Using the spin of an open shell in a 2-RDM bound: 9 electrons in 6 orbitals of Mn(CO)₄

Mn(CO)₄, tetrahedral at the metal. Bond lengths in Å: Mn–C2, Mn–C4, Mn–C6, Mn–C8 1.91; C2–O3 1.15. We keep 9 electrons in 6 localized ROHF/6-31G orbitals of the doublet, and freeze the other 72. Filled in the mean field: 1 = sp(C2), 2 = π(C2–O3), 3 = dz²(Mn), 4 = dyz(Mn) + p(C2) + p(C4) + p(C6) + p(C8). Half filled: 5 = dxz(Mn). Empty: 6 = π*(Mn–C2–O3).

H = Σ h_pq E_pq + ½ Σ (pq|rs)(E_pq E_rs − δ_qr E_ps), where E_pq = a_p†a_q + b_p†b_q, and a and b annihilate up and down electrons. Our bounds are for this finite model, defined by these rounded integrals, with h_pq = h_qp, (pq|rs) = (qp|rs) = (rs|pq) and all others zero. Repulsion integrals under 8 were replaced by their mean field. All energies are in millihartree.
h11 = −3619, h22 = −2912, h33 = −3651, h44 = −2815, h55 = −3607, h66 = −2989, h12 = −5, h14 = 153, h15 = 116, h23 = 26, h24 = −98, h25 = −11, h26 = 228, h34 = 69, h36 = 94, h45 = 19, h46 = −105, h56 = 56
(11|11) = 644, (11|22) = 347, (11|33) = 336, (11|44) = 296, (11|55) = 333, (11|66) = 474, (22|22) = 644, (22|33) = 194, (22|44) = 193, (22|55) = 194, (22|66) = 450, (33|33) = 688, (33|44) = 411, (33|55) = 664, (33|66) = 330, (44|44) = 322, (44|55) = 409, (44|66) = 279, (55|55) = 700, (55|66) = 328, (66|66) = 483
(12|12) = 13, (14|14) = 19, (15|15) = 8, (16|16) = 56, (24|24) = 11, (26|26) = 115, (34|34) = 13, (35|35) = 15, (36|36) = 15, (45|45) = 14, (46|46) = 51, (56|56) = 10
(11|14) = −34, (11|23) = −11, (11|24) = 40, (11|26) = −85, (11|34) = −22, (11|36) = 16, (11|45) = −9, (11|46) = −63, (11|56) = 9, (22|14) = −11, (22|15) = 8, (22|24) = 35, (22|25) = 14, (22|26) = 131, (22|34) = −13, (22|36) = 25, (22|46) = −60, (22|56) = 19, (33|14) = −17, (33|15) = −35, (33|23) = 9, (33|24) = −25, (33|26) = −52, (33|36) = −58, (33|46) = 92, (33|56) = −37, (44|14) = −10, (44|15) = −13, (44|24) = −10, (44|26) = −41, (44|36) = −21, (44|46) = 40, (44|56) = −15, (55|14) = −17, (55|15) = −38, (55|23) = 9, (55|24) = −25, (55|26) = −51, (55|36) = −57, (55|46) = 93, (55|56) = −40, (66|14) = −23, (66|24) = 35, (66|26) = −18, (66|34) = −18, (66|36) = 11, (66|45) = −9, (66|46) = −49
(12|14) = 12, (12|16) = −25, (13|16) = 11, (14|16) = −26, (15|46) = −11, (23|26) = 9, (24|26) = −8, (24|36) = 8, (24|46) = −22, (25|26) = 9, (26|46) = 8, (36|46) = −21, (46|56) = −14

How cheaply can we narrow the window on the energy E of the lowest doublet, and how much comes from its spin alone? The variational 2-RDM (two-electron reduced density matrix) lower bound, or bootstrap, is a semidefinite program. Its unknowns are the one- and two-body moments (expectation values), and it minimizes ⟨H⟩ under conditions that the true state meets. The moments that it finds, the minimizer, need not be those of any state. They can be taken real, and averaged over spin rotations. For an open shell, averaging over rotations makes the program smaller but the bound weaker. We start with the sum rules ⟨N⟩ = 9, ⟨E_pq N⟩ = 9⟨E_pq⟩ and ⟨S²⟩ = ¾, and with ⟨O†O⟩ ≥ 0 for every O that removes two electrons (the P condition), adds two (Q) or moves one (G). Our plan from the start is to take the state with Sz = S in place of the average over rotations. In the first step we compare that with some cheap conditions, and then we set a target for the gap. At each later step we try further conditions, going on to larger ones, up to a limit, if none gains much. We shortlist them by their results, and from that list keep the cheapest that meets the target, or else the cheapest that gains at least half as much as the best.

For orbital 1, say, α1 = a1†a1, β1 = b1†b1, α1′ = 1 − α1, n1 = E11, m1 = 2 − n1, q1 = n1 − 1, S1 is its spin, and s1 and d1 project on single and double occupation. A configuration lists the number of electrons in each orbital. The upper bound comes from a trial state, here the lowest doublet eigenvector, at −17163.769. Its main configurations, with their weights rounded down, are 222210 97.9%, 202212 1.0%, 222012 0.38%, 022212 0.20%, 221112 0.15%, 212211 0.06%. Numbers are computed in floating point unless they are called proved. Proved bounds are rounded outwards. Unproved energies and gains can be off by 1 in their last digit, as we round them so that they add up. Working uses the printed numbers, an expectation value given without working uses the unrounded moments, and a 0 may be a small number rounded.

Step 1. P, Q and G give −17165.235, which leaves a gap of 1.466. We show a few of the moments, rounded, in units of 10⁻⁴. We mostly pick ones that differ a lot from the trial state's, or that a test below depends on.
moment | meaning | trial state | minimizer
q5 | excess electrons in dxz(Mn) | 4 | 102
s5 | dxz(Mn) singly occupied | 9988 | 9896
q5n6 | excess electrons in dxz(Mn) times electrons in π*(Mn–C2–O3) | −1 | 150
S4·S5 | spin correlation of orbital 4 and dxz(Mn) | 0 | 16
S5·S6 | spin correlation of dxz(Mn) and π*(Mn–C2–O3) | 0 | 14
E64 | an electron from orbital 4 to π*(Mn–C2–O3) | −176 | −167
E65 | an electron from dxz(Mn) to π*(Mn–C2–O3) | 92 | 140
Against the trial state, the minimizer changes the terms of H that move no electrons by +3.77. Among the others, it saves most on moving an electron from orbital 4 to π*(Mn–C2–O3) (−1.02), then two electrons from sp(C2) and orbital 4 to dxz(Mn) and π*(Mn–C2–O3) (−0.78), then a pair from π(C2–O3) to π*(Mn–C2–O3) (−0.68).

In this step we search separately for inequalities that involve the total spin, and reserve up to two numbered tests for them, even if other kinds of test promise more. To find the other numbered tests, we scan thousands of simple inequalities at the minimizer, and pick a few that it breaks, favouring short ones with a large estimated gain.

(1) While dxz(Mn) holds one electron, the other orbitals have spin 0 or 1, to make ½ in all. Then S5·S = ½(S² + S5² − (S − S5)²) is ¾ or −¼. So S5·S ≤ ¾ s5.
⟨S5·S⟩ = ⟨¾ s5 + S1·S5 + S2·S5 + S3·S5 + S4·S5 + S5·S6⟩ = ¾(9896) + (−16) + (−3) + 2 + 16 + 14 = 7435
⟨¾ s5 − S5·S⟩ = ¾(9896) − 7435 = −13, which is impossible. The trial state gives 0.

(2) Let T = S1 + S5, the spin of sp(C2) and dxz(Mn), and R = S − T. They must couple to spin ½, so T·S = ½(S² + T² − R²) is 0 if T² = 0, and otherwise has these ranges: T² = ¾, −¼ to ¾; T² = 2, −½ to 1. So T² − T·S ≥ 0.
⟨T·R⟩ = ⟨S1·S2 + S1·S3 + S1·S4 + S1·S6 + S2·S5 + S3·S5 + S4·S5 + S5·S6⟩ = 0 + 0 + 1 + 0 + (−3) + 2 + 16 + 14 = 30
With T·S = T² + T·R, ⟨T² − T·S⟩ = ⟨−T·R⟩ = −30, which is impossible. The trial state gives 0.1.

Erdahl's T2 condition is ⟨O†O + OO†⟩ ≥ 0 for any sum O of products of a creator followed by two annihilators. The three-body terms cancel.
(3) This tests the amplitude for moving an electron from dxz(Mn) to π*(Mn–C2–O3) with the T2 operators u = E65a5, v = E65a6 and w = n6a5, writing (u,v) for ⟨u†v + vu†⟩.
(u,u) = ⟨½ + ½ q5 − ½ s5 − ½ q5n6⟩ = 5000 + ½(102) − ½(9896) − ½(150) = 28
(v,v) = ⟨n6 − d6 − 2 S5·S6⟩ = 449 − 207 − 2(14) = 214
(w,w) = ⟨n6 + 2 d6⟩ = 449 + 2(207) = 863
(u,v) = ⟨½ E65 − E65n6 − ½ E65m5⟩ = ½(140) − (−10) − ½(87) = 36.5
(u,w) = ⟨½ E65 + ½ E65n6 − ½ E65m5⟩ = ½(140) + ½(−10) − ½(87) = 21.5
(v,w) = ⟨−½ n6 − d6⟩ = −½(449) − 207 = −431.5
For O = 2u − 2v − w, (O,O) = 4(28) + 4(214) + 863 − 8(36.5) − 4(21.5) + 4(−431.5) = −273, which is impossible. The trial state gives 66.

T1 is like T2, but for products of three annihilators. T2′ extends T2 by letting each of its two squares add its own single annihilators, on any of the same orbitals, to O. Three sets in braces give the orbitals for each of O's three factors. We can ask that a few orbitals have a positive reduced density matrix, with only the electron numbers and spins that the other orbitals can complete. Its higher moments are new unknowns, shared with any other condition on those orbitals.
A condition's cost is its number of Lagrange multipliers: one for an equation or inequality, and r(r + 1)/2 for each spin block with r rows, which makes 2034 for P, Q and G. Its least eigenvalue is that of its matrix at the current minimizer, in the moments' units, with a row for each distinct product of operators. Its gain is the rise in the bound when we add it and solve again. A density matrix has a row for each allowed state. Higher moments are chosen to make the least eigenvalue as large as possible, even where kept conditions share them.
Instead of averaging over rotations, we can take the member |ψ⟩ of the multiplet with Sz = S. Its up and down moments are then separate unknowns, the sum rules say that N↑ − 5, N↓ − 4 and S₊ = Σ a_p†b_p annihilate it, and each block has one change in Sz instead of one spin.
To search for good orbitals for a type of condition, we estimate the gains of many choices, solve with up to three of the most promising, and list the best. Other candidates may just take the orbitals of a numbered test. In all we solve with 16 conditions, and list 10.
condition | cost | least eigenvalue | gain
(1) alone | 1 | – | 0.014
(1) for every choice of orbitals | 6 | – | 0.014
T2 on {6}†{5}{5,6} | 7 | −29 | 0.042
density matrix of {5,6} | 14 | −14 | 0.072
(2) for every choice of orbitals | 15 | – | 0.077
density matrix of {4,5,6} | 70 | −6.2 | 0.291
T2′ on {1,4,6}†{4,5,6}{4,5,6} | 675 | −35 | 0.132
T2 on {2,4,6}†{5,6}{3,4,5,6} | 786 | −38 | 0.164
T1 on {3,4,6}{2,3,5,6}{2,4,5,6} | 796 | −5.5 | 0.005
P, Q and G for Sz = S | 5772 | – | 1.232
Taking Sz = S gains most in this table, but we put a low cap on the others' cost. Adding all of T1 instead would gain 0.549 at a cost of 2695. As planned, we take Sz = S from now on, and the gap falls to 0.234. We set a target of 0.03.

Step 2. The unit is now 10⁻⁵.
moment | meaning | trial state | minimizer
q5 | excess electrons in dxz(Mn) | 41 | 489
α3 − β3 | spin density of dz²(Mn) | 2 | 242
α5 − β5 | spin density of dxz(Mn) | 99879 | 99399
S1·S5 | spin correlation of sp(C2) and dxz(Mn) | 0 | −29
E51E64 | electrons from sp(C2) to dxz(Mn) and from orbital 4 to π*(Mn–C2–O3) | 2912 | 4451

The negative eigenvalues of the whole T1 matrix, over spin orbitals, add up to −270 in those units, with most weight on products of the orbitals 266 (23%), 166 (21%), 345 (19%) and 335 (8%). Those of T2 add up to −5634, led by 6†35 (4%), 4†16 (4%), 6†45 (3%) and 6†66 (3%).

(4) X = α1′ + β5 − β1′ takes integer values, so X(X − 1) ≥ 0.
⟨½X(X − 1)⟩ = ⟨β1′ − α1′β1′ + α1′β5 − β1′β5⟩ = 337 − 207 + 11 − 235 = −94, which is impossible. The trial state gives 0.6.

Braces limit O to some orbitals. Spin-resolved P, Q and G count only the part of O|ψ⟩ whose spin equals its Sz = M ≥ 0. With O′ = [S₊, O] and O″ = [S₊, O′], its squared norm is ⟨O†O⟩ − ⟨O′†O′⟩/(2M + 2) + ⟨O″†O″⟩/(2(2M + 2)(2M + 3)). The quadrupole sum rules say that all two-body operators of spin 2 have zero expectation in a doublet. A triangle inequality says that the probabilities of an occupation pattern on three spin orbitals and of its opposite have a nonnegative sum.
We solve with 13 conditions, and list 10.
condition | cost | least eigenvalue | gain
(4) alone | 1 | – | 0.037
T2 on {1,5} | 116 | −95 | 0.037
quadrupole sum rules | 120 | – | 0.099
density matrices of {1,2,5}, {1,4,5} and {1,5,6} | 300 | – | 0.060
T2 on {1,3,4}†{1}{5,6} | 384 | −94 | 0.044
T1 on {5,6}{3,4,5}{3,4,6} | 526 | −66 | 0.016
spin-resolved Q | 786 | 0 | 0.000
spin-resolved P | 786 | 48 | 0.000
all triangle inequalities | 880 | −94 | 0.037
spin-resolved G | 3294 | −27 | 0.025
We keep the quadrupole sum rules, and the gap falls to 0.135.

Step 3.
moment | meaning | trial state | minimizer
q5 | excess electrons in dxz(Mn) | 41 | 291
α3 − β3 | spin density of dz²(Mn) | 2 | 106
α5 − β5 | spin density of dxz(Mn) | 99879 | 99611
E64 | an electron from orbital 4 to π*(Mn–C2–O3) | −1758 | −1679
E43q5 | an electron from dz²(Mn) to orbital 4, times excess electrons in dxz(Mn) | −3 | 88

The negative eigenvalues of T1 add up to −159, led by 266 (31%), 345 (21%), 166 (11%) and 445 (9%). Those of T2 add up to −2812, led by 6†35 (6%), 6†45 (6%), 4†16 (4%) and 4†26 (4%).

(5) This tests the amplitude for moving two electrons from sp(C2) and dxz(Mn) to orbital 4 and π*(Mn–C2–O3) with the T2 operators u = a1†b1b6, v = a1†b1b4, w = a4†b1b5 and x = a3†b1b5.
(u,u) = ⟨α1′β1β6 + α1β1′β6′⟩ = ⟨β1′ − α1′β1′ + α1′β6 − β1′β6⟩ = 306 − 208 + 209 − 279 = 28
(v,v) = ⟨α1′β1β4 + α1β1′β4′⟩ = ⟨α1′ − α1′β1′ − α1′β4′ + β1′β4′⟩ = 210 − 208 − 1 + 56 = 57
(w,w) = ⟨β1α4′β5 + β1′α4β5′⟩ = ⟨β1′ − β1′α4′ − β1′β5 + α4′β5⟩ = 306 − 51 − 117 + 110 = 248
(x,x) = ⟨β1α3′β5 + β1′α3β5′⟩ = ⟨β1′ − β1′α3′ − β1′β5 + α3′β5⟩ = 306 − 20 − 117 + 56 = 225
(u,v) = ⟨b6†b4α1′ − b6†b4β1′⟩ = 0 − (−17) = 17
(u,w) = ⟨−a4†b6†b5a1⟩ = −82
(u,x) = ⟨−a3†b6†b5a1⟩ = −26
(v,w) = ⟨−a1†b5†b4a4⟩ = 6
(v,x) = ⟨−a1†b5†b4a3⟩ = 2
(w,x) = ⟨a4†a3β1′ − a4†a3β5⟩ = 5 − 46 = −41
For O = 6u − 2v + 2w + x, (O,O) = 36(28) + 4(57) + 4(248) + 225 − 24(17) + 24(−82) + 12(−26) − 8(6) − 4(2) + 4(−41) = −455, which is impossible. The trial state gives 235. Mixing in 455/690 ≈ 66% of the trial state would repair it, so alone it can close at most that much of the gap.

We solve with 26 conditions, and list 12. From a long list like this one we also drop some at random, but never the best of all.
condition | cost | least eigenvalue | gain
(5) alone | 1 | – | 0.006
(5) with any coefficients | 10 | −10 | 0.006
density matrices of {1,2,5}, {1,4,5} and {1,5,6} | 300 | – | 0.009
density matrices of {1,2,5}, {1,3,5}, {1,4,5} and {3,4,6} | 400 | – | 0.012
T1 on {5,6}{3,4,5}{3,4,6} | 526 | −51 | 0.010
spin-resolved Q | 786 | 0 | 0.000
spin-resolved P | 786 | 45 | 0.000
T2 on {2,3,4,6}†{5}{2,3,6} | 1488 | −51 | 0.028
T1 on {1,3,4,5,6} | 2660 | −76 | 0.026
spin-resolved G | 3294 | −3.5 | 0.010
T2 on {1,3,6}†{1,3}{4,5,6} | 3312 | −17 | 0.030
T2 on {1,3,4}†{5,6}{1,3,4} | 3312 | −13 | 0.010
We keep T2 on {2,3,4,6}†{5}{2,3,6}, and the gap falls to 0.107.

Step 4.
moment | meaning | trial state | minimizer
q5 | excess electrons in dxz(Mn) | 41 | 207
α3 − β3 | spin density of dz²(Mn) | 2 | 58
α5 − β5 | spin density of dxz(Mn) | 99879 | 99700
E51E64 | electrons from sp(C2) to dxz(Mn) and from orbital 4 to π*(Mn–C2–O3) | 2912 | 3678
E61E45 | electrons from sp(C2) to π*(Mn–C2–O3) and from dxz(Mn) to orbital 4 | 60 | 83
Against the trial state, the minimizer changes the terms of H that move no electrons by +0.351. Among the others, it saves most on moving two electrons from sp(C2) and orbital 4 to dxz(Mn) and π*(Mn–C2–O3) (−0.168), then an electron from orbital 4 to π*(Mn–C2–O3) (−0.146), then an electron from dz²(Mn) to π*(Mn–C2–O3) (−0.056).

The negative eigenvalues of T1 add up to −74, led by 266 (38%), 345 (17%), 445 (12%) and 456 (8%). Those of T2 add up to −1695, led by 6†45 (6%), 4†16 (5%), 6†35 (5%) and 4†26 (4%).

(6) This tests the amplitude for moving two electrons from sp(C2) and dxz(Mn) to orbital 4 and π*(Mn–C2–O3) with the T2 operators u = a1†b1a6, v = a1†b1a4, w = b4†b1b5 and x = b3†b1b5.
(u,u) = ⟨α1′β1α6 + α1β1′α6′⟩ = ⟨β1′ − α1′β1′ + α1′α6 − β1′α6⟩ = 292 − 207 + 209 − 266 = 28
(v,v) = ⟨α1′β1α4 + α1β1′α4′⟩ = ⟨α1′ − α1′β1′ − α1′α4′ + β1′α4′⟩ = 209 − 207 − 0 + 44 = 46
(w,w) = ⟨β1β4′β5 + β1′β4β5′⟩ = ⟨β1′ − β1′β4′ − β1′β5 + β4′β5⟩ = 292 − 51 − 95 + 109 = 255
(x,x) = ⟨β1β3′β5 + β1′β3β5′⟩ = ⟨β1′ − β1′β3′ − β1′β5 + β3′β5⟩ = 292 − 15 − 95 + 95 = 277
(u,v) = ⟨a6†a4α1′ − a6†a4β1′⟩ = 0 − (−11) = 11
(u,w) = ⟨a6†b4†b5a1⟩ = 82
(u,x) = ⟨a6†b3†b5a1⟩ = 30
(v,w) = ⟨a1†b5†b4a4⟩ = −9
(v,x) = ⟨a1†b5†b3a4⟩ = 2
(w,x) = ⟨b4†b3β1′ − b4†b3β5⟩ = −3 − 23 = −26
For O = 10u − 3v − 3w − x, (O,O) = 100(28) + 9(46) + 9(255) + 277 − 60(11) − 60(82) − 20(30) + 18(−9) + 6(2) + 6(−26) = −700, which is impossible. The trial state gives 329.

We solve with 17 conditions, and list 12.
condition | cost | least eigenvalue | gain
(6) with any coefficients | 10 | −7.2 | 0.003
spin-resolved Q | 786 | 0 | 0.000
spin-resolved P | 786 | 41 | 0.000
all triangle inequalities | 880 | −2.2 | 0.001
T2′ on {1,3,5} | 1896 | −3.1 | 0.001
T1 on {2,3,4,5,6} | 2660 | −14 | 0.001
T2 on {1,3}†{1,3,5}{4,5,6} | 2822 | −12 | 0.025
spin-resolved G | 3294 | −1.6 | 0.006
T2 on {1,3,6}†{1,3}{4,5,6} | 3312 | −12 | 0.023
all of T1 | 8610 | −41 | 0.024
T2 on {1,2,3,4,6}†{5,6}{2,3,4} | 9120 | −24 | 0.026
T2 on {1,3,4,5,6}†{1,3,4}{1,4,5,6} | 23240 | −37 | 0.086
We keep T2 on {1,3,4,5,6}†{1,3,4}{1,4,5,6}, and the gap falls to 0.021.

That meets the target. All three spin-resolved conditions and the quadrupole sum rules, in place of our additions, would leave 0.125. Leaving out each addition in turn would lose 0.021, 0.000 and 0.086. So T2 on {2,3,4,6}†{5}{2,3,6}, the costliest that the target can spare, could now be dropped, which would save 1488 and leave a gap of 0.021. For comparison, P, Q and G for Sz = S would leave 0.132 with all of T1 at a cost of 8610, or 0.000 with all of T2′ at a cost of 109632.

For the conditions that we kept, the Lagrange multipliers write H as a constant plus terms with nonnegative expectation values (a sum-of-squares certificate, too long to print). Rounding them and the trial state, checking in exact arithmetic and rounding the result outwards proves −17163.790 ≤ E ≤ −17163.768.
Evaluating the certificate in the trial state shows where the remaining gap is, rounded so as to add up: 0.003 in Q, 0.009 in G and 0.009 in T2 on {1,3,4,5,6}†{1,3,4}{1,4,5,6}. The other conditions have under 0.001 each.